Weighted clusters for a Kitaev–Heisenberg-type model on the hyperoctagon lattice, K = (1, 1, 1), J = 0.2

Spins 1/2 with Pauli matrices σ = (X, Y, Z) sit on the infinite hyperoctagon lattice (the cubic three-coordinated net (10,3)-a). Its 3D cell has eight sites (A1 to A4, B1 to B4), and B1(1,1,0) is B1 shifted by (1,1,0) cells. Each cell's twelve bonds form three symmetry classes:
class 1, K₁ = 1: x-bonds A1–B1, A2–B2, A3–B3, A4–B4; y-bonds A1–B2, A2–B1(1,1,0), A3–B4, A4–B3(−1,−1,0) (making chains)
class 2, K₂ = 1: z-bonds A1–A4(0,0,−1), A2–A3 (making dimers)
class 3, K₃ = 1: z-bonds B1–B2(0,−1,0), B3–B4(0,1,0) (making dimers)
H = Σ K σᵞᵢσᵞⱼ + J Σ σᵢ·σⱼ counts each bond once, with J = 0.2. Here γ is the bond's own axis. Bound the ground-state energy per site, e.

Bounds are rounded outwards (lower ones down, upper ones up). Unless stated otherwise, gaps and percentages come from the printed numbers.

Let k₁, k₂, k₃ be the means of ⟨σᵞσᵞ⟩ over each class and c₁, c₂, c₃ those of ⟨σ·σ⟩ over each class. Then e = k₁ + 0.25 k₂ + 0.25 k₃ + 0.2 c₁ + 0.05 c₂ + 0.05 c₃. A symmetry that permutes the bonds' axes permutes X, Y and Z with them, by a rotation that includes time reversal if the permutation is odd. One bond is diagonal in Bell states, with levels −1.6, −0.8, 1.2, 1.2. Term by term, e ≥ −(3/2) × 1.6 = −2.4000.

Any state bounds e from above. These repeat a unit along the given cell vectors, perhaps with commuting or disjoint gates on top, so that interval arithmetic can evaluate them on the infinite lattice.
optimized unit | repeated by | e ≤
16 unentangled spins | (1,1,0) (1,−1,0) (0,0,1) | −0.8 + 10⁻⁶
16 spins with 24 commuting gates exp(−iθSᶻSᶻ), one a bond, in local axes | (1,1,0) (1,−1,0) (0,0,1) | −1.1212
one 16-site cluster | (1,1,0) (1,−1,0) (0,0,1) | −1.0733
one 16-site cluster joined by four 4-site gates | (1,1,0) (1,−1,0) (0,0,1) | −1.1567

For Anderson's cluster bound, spread one cell's total couplings, 8 for k₁, 2 for k₂, 2 for k₃, 1.6 for c₁, 0.4 for c₂ and 0.4 for c₃, over the matching terms in a cluster, to make an operator W. Averaged over its symmetry copies, ⟨W⟩ = 8e in the ground state, so e ≥ λ/8 for its lowest eigenvalue λ. The weights can be tuned, and other terms added with weights that cancel over equivalent places, since neither changes that average. These are four of 32 clusters tried with tuned weights, each the best trade-off of bound and simplicity in its size range, except IV, picked as a weaker contrast:
I, a class-1 bond with its four neighbours: A1, B1, A2(−1,−1,0), A4(0,0,−1), B2(0,−1,0), B2
II, B1 with its three neighbours and four further sites: B1, B2(0,−1,0), A1, A2(−1,−1,0), A4(0,0,−1), A3(−1,−1,0), B2, B2(−1,−1,0)
III, a class-1 bond with its four neighbours and five further sites: A1, B1, A2(−1,−1,0), A4(0,0,−1), B2(0,−1,0), B2, A2(0,−1,0), A2, B2(−1,−1,0), A1(0,−1,0), A3(−1,−1,0)
IV, B1 with two of its three neighbours and eight further sites: B1, A1, A2(−1,−1,0), A4(0,0,−1), A3(−1,−1,0), B2, B2(−1,−1,0), A2, A1(−1,−1,0), B1(−1,0,0), B1(0,1,0)

The table has certified lower bounds on e, with the number of free weights in brackets. The gap is from a row's best bound to the best trial state's energy, relative to that energy's magnitude, 1.1567.
cluster | sites | bonds by class | equal weights | tuned weights | added pair terms | added four-site terms | gap | seconds
I | 6 | 3+1+1 | −1.4050 | −1.3545 (4) | −1.3436 (18) | −1.3436 (38) | 16% | 0.3
II | 8 | 4+2+1 | −1.4167 | −1.3121 (2) | −1.3001 (9) | not run | 12% | 0.2
III | 11 | 7+2+1 | −1.3664 | −1.2698 (14) | −1.2499 (103) | not run | 8.1% | 29
IV | 11 | 6+2+2 | −1.3554 | −1.3183 (4) | −1.2888 (30) | not run | 11% | 4
On III, tuned weights close 46% of the gap from −1.3664 and added pair terms 9.5%.

Number the sites of II from 1 to 8. Each row's terms share its weight evenly.
for | terms | equal weight | mean in a ground state of that W | tuned weight
k₁ | 1–3, 1–4 | 4 | −0.369 | 5.5
k₁ | 3–7, 4–8 | 4 | −0.817 | 2.5
k₂ | 3–5, 4–6 | 2 | −0.421 | 2
k₃ | 1–2 | 2 | −0.838 | 2
c₁ | 1–3, 1–4 | 0.8 | −0.885 | 1.4
c₁ | 3–7, 4–8 | 0.8 | −2.506 | 0.2
c₂ | 3–5, 4–6 | 0.4 | −0.929 | 0.4
c₃ | 1–2 | 0.4 | −2.464 | 0.4
Equal weights let k₁ be −0.817 on 3–7 but −0.369 on the equivalent 1–3. Tuning gives these two terms the weights 1.3 and 2.8, and both means become −0.536 in a mixture of the tuned W's lowest states. With these rounded weights, interval Cholesky factorization proves W ≥ −10.4967, so e ≥ −1.3121.

That optimum still tells apart operators that the lattice makes equivalent. Added terms equalize the sets (a), (b) and (c) in turn, each the best of up to four tried, using three of the seven further free weights.
set | added terms | mean just before its turn | weight
(a) | X₁X₅, Y₁Y₆ | 0.211 | −0.9
(a) | X₆X₈, Y₅Y₇ | 0.390 | 0.9
(b) | Z₁Z₅, Z₁Z₆ | 0.434 | −0.4
(b) | Z₅Z₇, Z₆Z₈ | 0.567 | 0.4
(c) | X₃X₅, Y₄Y₆ | −0.470 | −1.5
(c) | X₄X₆, Y₃Y₅ | −0.439 | 1.5
The eight earlier weights are now 5.9, 2.1, 2, 2, 1.2, 0.4, 0.4, 0.4. With this rounding, W ≥ −10.4304, so e ≥ −1.3038, a gain of 0.0083. With unrounded weights, the three steps bring 40%, 26% and 34% of the gain. The table's −1.3001 comes from a separate certificate, with all nine free weights tuned to seven decimals.

The best lower bound is the table's entry for III with added pair terms, whose certificate isn't printed. So −1.2499 ≤ e ≤ −1.1567, which is 0.3567 to 0.4499 below the unentangled state's −0.8. Diagonalizing 16 sites with periods (1,1,0) (1,−1,0) (0,0,1) gives an uncertified −1.2345.
uncertified mean | optimum of cluster III | best trial state | difference × coefficient in e
k₁ | −0.5169 | −0.5181 | −0.0012
k₂ | −0.6102 | −0.4329 | 0.0443
k₃ | −0.5346 | −0.4361 | 0.0246
c₁ | −1.5302 | −1.3141 | 0.0432
c₂ | −1.4341 | −1.5853 | −0.0076
c₃ | −1.3800 | −1.5867 | −0.0103
The last column adds up to 0.0930, which differs from cluster III's gap of 0.0932 owing to rounding.

Retuning cluster III, without added terms, at other values of J gives these bounds, beside some of its uncertified means:
J | e ≥ | c₁ | c₂ | c₃
−0.4 | −1.0869 | 0.50 | 0.52 | 0.48
−0.2 | −0.9447 | 0.45 | 0.45 | 0.43
0 | −0.8207 | −0.57 | −0.64 | −0.48
0.4 | −1.7276 | −1.52 | −1.61 | −1.50
0.6 | −2.1884 | −1.53 | −1.62 | −1.51
1 | −3.1136 | −1.53 | −1.63 | −1.51
Used as a trial state at another J, the original ground state has energy e + (c₁ + 0.25 c₂ + 0.25 c₃)(J − 0.2), which can't be below that row's bound. Since e ≤ −1.1567, J = 1 gives c₁ + 0.25 c₂ + 0.25 c₃ ≥ (−3.1136 + 1.1567)/0.8 ≥ −2.447 and J = 0 gives c₁ + 0.25 c₂ + 0.25 c₃ ≤ (−0.8207 + 1.1567)/(−0.2) ≤ −1.680.